A moment hierarchy for spins 1 on a polyhedron of 12 quadrilaterals and 6 pentagons

All 23 sites have spin s = 1. H = Σ J Sᵢ·Sⱼ over 39 bonds:
J = 1 on the path 1–2–…–23, 1–11, 1–15, 2–16, 3–8, 4–7, 5–16, 5–23, 6–22, 7–21, 8–11, 9–20, 10–13, 12–15, 13–19, 14–18, 17–23, 19–22
It has 9.4×10¹⁰ states and 6 site symmetries. Enclose its ground-state energy E₀.

Bounds are rounded outwards (lower ones down, upper ones up). Gaps and percentages come from the printed bounds.

Luttinger–Tisza. As a matrix, J + diag(μ) ⪰ 0 for μ = 2.75 on {1,4,10,14,21,23}, 1.95 on {2,3,9,17,18,20}, 3.83 on {5,7,11,13,15,22}, 2.96 on {6,12} and 3.67 on {8,16,19}. Then H + ½Σ μSᵢ² is a sum of squares, and E₀ ≥ −½Σ μ s(s+1) = −½(6×2.75×2 + 6×1.95×2 + 6×3.83×2 + 2×2.96×2 + 3×3.67×2) ≥ −68.110. With s² instead, unentangled states have ⟨H⟩ ≥ −34.055.

Or split H into solvable pieces and their symmetry images, and add up the minima. S(A) sums the spins on the sites A:
  0.5 S₅·S(4,6,16,23) ≥ −0.5×1×(4 + 1) = −2.5 [6 images]
  0.5 S₈·S(3,7,9,11) ≥ −0.5×1×(4 + 1) = −2.5; likewise S₁₆·S(2,5,15,17) and S₁₉·S(13,18,20,22)
  0.5 S₁·S(2,11,15) ≥ −0.5×1×(3 + 1) = −2 [6 images]
  0.5 S₂·S(1,3,16) ≥ −0.5×1×(3 + 1) = −2 [6 images]
  0.5 S₆·S(5,7,22) ≥ −0.5×1×(3 + 1) = −2; likewise S₁₂·S(11,13,15)
Pairs in several pieces get their full J: 2×0.5 = 1 on 1–2, 1–11, 1–15, 2–3, 2–16, 5–6, 5–16 (and pairs equivalent by symmetry). So E₀ ≥ −6×2.5 − 3×2.5 − 6×2 − 6×2 − 2×2 = −50.5. Luttinger–Tisza's optimum would make 0.5 S₅·S(4,6,16,23) ≈ −3.8, below its minimum.

Singlets on 1–15, 3–4, 5–23, 6–22, 7–21, 8–9, 10–13, 11–12, 14–18, 16–17, 19–20 give E₀ ≤ −11×2 = −22.

Matrix-product states of spin 0 keeping 10, 30, 100 and 300 multiplets (40 s) certify E₀ ≤ −41.346, −42.404, −42.633 and −42.661. From below, minimize ⟨H⟩ over moments that obey ⟨O†O⟩ ≥ 0 for O in a growing span of operators, and two commutator conditions that any ground state meets. Quadratics are Sᵢ·Sⱼ, Sᵢ×Sⱼ and the symmetric traceless tensors SᵢᵃSⱼᵇ (also with i = j). Gaps are relative to the best trial energy, −42.661:
  the identity and the 23 spins, which is Luttinger–Tisza with the best μ (48 moments, <0.1 s): E₀ ≥ −67.920, gap 59%
  + quadratics on the 39 bonds (592 moments, 0.3 s): E₀ ≥ −45.306, gap 6.2%
  + ⟨[H, Sᵢ·Sⱼ×Sₖ]⟩ = 0 on connected sites, where it needs no new moments (592 moments, 0.3 s): no gain at this precision
  + ⟨[O†, [H, O]]⟩ ≥ 0 on bonds (617 moments, 0.5 s): no gain at this precision
So −1.9699 ≤ E₀/23 ≤ −1.8548. Entanglement gains at least −34.055 + 42.661 = 8.606, and the enclosure's width, 2.645, is 31% of that.

The quadratics gain 22.614 in reaching −45.306. That bound falls to −49.568 (19% of the gain lost) without Sᵢ·Sⱼ, falls to −63.418 (80% of the gain lost) without Sᵢ×Sⱼ and barely changes without the tensors.

Uncertified mean ⟨Sᵢ·Sⱼ⟩ in the last relaxation (trial state in brackets), for 54 of the 253 pairs:
  distance 1: −1.264 (−1.308) on 6 pairs like 1–2, −1.129 (−1.063) on 6 pairs like 1–11, −1.246 (−1.196) on 6 pairs like 1–15, −0.934 (−0.245) on 3 pairs like 2–3, −1.136 (−1.191) on 6 pairs like 2–16, −1.254 (−1.227) on 6 pairs like 5–6, −1.056 (−1.002) on 6 pairs like 5–16
  distance 2: 0.093 (−0.177) on 6 pairs like 1–3
  distance 3: 0.416 (0.415) on 3 pairs like 1–4
  distance 4: 0.652 (0.589) on 6 pairs like 1–6
The pieces' gap of 18% arises as the trial state's unrounded correlations give 0.5 S₅·S(4,6,16,23) ≈ −2.24 against −2.5, 0.5 S₈·S(3,7,9,11) ≈ −2.19 against −2.5, 0.5 S₁·S(2,11,15) ≈ −1.78 against −2, 0.5 S₂·S(1,3,16) ≈ −1.37 against −2 and 0.5 S₆·S(5,7,22) ≈ −1.84 against −2.

With ⟨H⟩ at most the trial energy, quadratics and commutators certify that in any ground state ⟨Sᵢ·Sⱼ⟩, averaged over the 3 pairs like 2–3, is in [−1.78, 0.755], which leaves its sign open. Likewise S(S+1) ≤ 67.5, so the total spin is at most 7.